Bose–Hubbard model on the fishbone chain at filling 1/2

Each site of the infinite fishbone chain (a backbone of A sites, each with two B sites hanging from it) holds any number of bosons, n = b†b. An A site (1/3 of all) has 2 backbone bonds and 2 side bonds, and a B site has 1 side bond.
H = −Σ_backbone K_ij − ¼ Σ_side K_ij + Σ u_i, with K_ij = b_i†b_j + h.c. and u = 2n(n − 1).
Bound e, the lowest energy per site at mean density ⟨n⟩ = 1/2.

Bounds and percentage ranges are rounded outwards (lower ends down, upper ends up). Gaps and other percentages come from the printed numbers.

Anderson's bound writes H as a sum of overlapping cluster Hamiltonians h, each at least its lowest level. A chemical potential handles the density: replacing u by v = u + 0.3n shifts e by 0.15. Each h conserves N = Σ n, so small N can be diagonalized (levels at or near the minimum are rounded down, to certified floors). For the tail of large N, h is bounded by a sum of one-site floors, since ±K_ij ≤ n_i + n_j.
A backbone bond has h = −K₁₂ + 0.4(v₁ + v₂). On |1, 1⟩, |2, 0⟩ (symmetrized) it is [0.24, −2; −2, 1.84]. For N = 0…2 the lowest levels are 0, −0.88, −1.1141. For whole n the floor is 0.8n² − 1.68n ≥ 0.7n − 1.58 on each end, so h ≥ 0.7N − 3.16, which is at least −1.06 from N = 3 on.
A side bond, from A to B, has h = −¼K₁₂ + 0.1v₁ + v₂. On |0, 2⟩, |1, 1⟩, |2, 0⟩ it is [4.6, −¼√2, 0; −¼√2, 0.33, −¼√2; 0, −¼√2, 0.46]. For N = 0…2 the lowest levels are 0, −0.1192, 0.019. For whole n the floor is 0.2n² − 0.42n ≥ 0.2n − 0.44 on A and 2n² − 1.95n ≥ 0.2n − 0.15 on B, so h ≥ 0.2N − 0.59, which is at least 0.01 from N = 3 on.
So e ≥ −0.15 + 1/3 × (−1.1141) + 2/3 × (−0.1192) ≥ −0.601.

For the star of bonds around an A site, let h be 0.65u at the centre, plus the mean of 0.35u + 0.1n − K over its 2 backbone neighbours, plus the mean of 2u + 0.2n − 0.5K over its 2 side neighbours. For N = 0…7 the lowest levels are 0, −0.761, −1.138, −1.31, −1.3131, −1.149, −0.767, −0.129. For whole n the floor is 1.3n² − 2.8n ≥ 0.9n − 2.4 on the centre, 0.35n² − 0.8n ≥ 0.9n − 2 on each of 2 tips and 2n² − 2.15n ≥ 0.9n − 1.05 on each of 2 tips, so h ≥ 0.9N − 8.5, which is at least −1.3 from N = 8 on. The stars add up to H with u replaced by u + 0.1n, so e ≥ −0.05 + 1/3 × (−1.3131) ≥ −0.488.

Trial states bound e from above. The best Gutzwiller product of one-site states that was found has probabilities P(0), P(1), … ≈ 0.324, 0.559, 0.111, 0.006, <0.001, … with |⟨b⟩| = 0.82 on A, and 0.650, 0.348, 0.002, <0.001, … with |⟨b⟩| = 0.51 on B. From its unrounded amplitudes, on-site energy 0.1755 and hopping −0.5909 give e ≤ −0.415. Products of clusters of 2 and 1 sites, holding 1/2 of the backbone bonds, give −0.425. Matrix-product states of bond dimension 2, 4, 8 and 12 give −0.445, −0.448, −0.449 and −0.449.

In the table, a cluster's bonds first have equal weights within a class, each with its share of its ends. Then each u, n and bond gets its own weight. The chemical potential is optimized for every entry. Sectors up to the listed N (lower for a row's smaller clusters) are certified one by one, on symmetric states, which hold the lowest level by Perron–Frobenius. A double star is a bond and every bond that touches it. Gaps from the reweighted bounds to −0.449 are relative to T = 0.617, the size of the hopping energy in the matrix-product state.
clusters | sites | N ≤ | states in the largest sector | e ≥ (equal) | e ≥ (reweighted) | gap | seconds
bonds | 2, 2 | 24 | 25 | −0.601 | −0.571 | 20% | 0.1
stars | 5 | 8 | 175 | −0.488 | −0.487 | 6.2% | 0.1
sections 2 sites long | 6 | 9 | 364 | −0.507 | −0.507 | 9.4% | 0.1
double stars | 8, 5 | 11 | 6036 | −0.480 | −0.469 | 3.2% | 1
sections 3 sites long | 9 | 13 | 23660 | −0.475 | −0.474 | 4.1% | 4

Once averaged over the lattice's symmetries, a state has the same ⟨n⟩, ⟨u⟩ and ⟨K⟩ throughout each class, and reweighting exploits that. The optimum of the equally weighted double stars has these uncertified averages (leaving out a cluster whose bonds' best weights are nearly 0, where any missing share lies):
part | averages | its best share of the class's u or K
α: 2 A sites of degree 4 | ⟨n⟩ = 0.84, ⟨u⟩ = 0.51 | 0.81
β: 2 A sites of degree 1 | ⟨n⟩ = 0.93, ⟨u⟩ = 0.60 | 0.18
γ: 4 B sites of degree 1 | ⟨n⟩ = 0.37, ⟨u⟩ = 0.01 | 0.99
1 backbone bond α–α | ⟨K⟩ = 1.42 | 0.49
2 backbone bonds α–β | ⟨K⟩ = 1.57 | 0.50
4 side bonds α–γ | ⟨K⟩ = 0.92 | 0.99
After reweighting, ⟨u⟩ = 0.50 on A sites, ⟨u⟩ = 0.005 on B sites, ⟨K⟩ = 1.49 on backbone bonds and ⟨K⟩ = 0.87 on side bonds. Leaving the weights of n, of u or of the bonds unoptimized gives −0.473, −0.477 or −0.477. With all weights free, also making equivalent sites agree on every P(n) up to n = 4 adds nothing visible. Thus −0.469 ≤ e ≤ −0.449, and the Gutzwiller bound is too high by 5.5% to 8.8% of T.

With the hopping scaled by s, using reweighted double stars:
s | e ≥ | Gutzwiller e ≤ | its largest |⟨b⟩|
1/4 | −0.086 | −0.071 | 0.58
1/2 | −0.192 | −0.163 | 0.67
3/4 | −0.320 | −0.278 | 0.75
5/4 | −0.639 | −0.572 | 0.88
3/2 | −0.826 | −0.747 | 0.93
2 | −1.234 | −1.138 | 1.01
As e is concave in s, the true hopping energy at s = 1 is at least (−0.826 + 0.449)/0.5 = −0.754 and at most (−0.449 + 0.32)/0.25 = −0.516.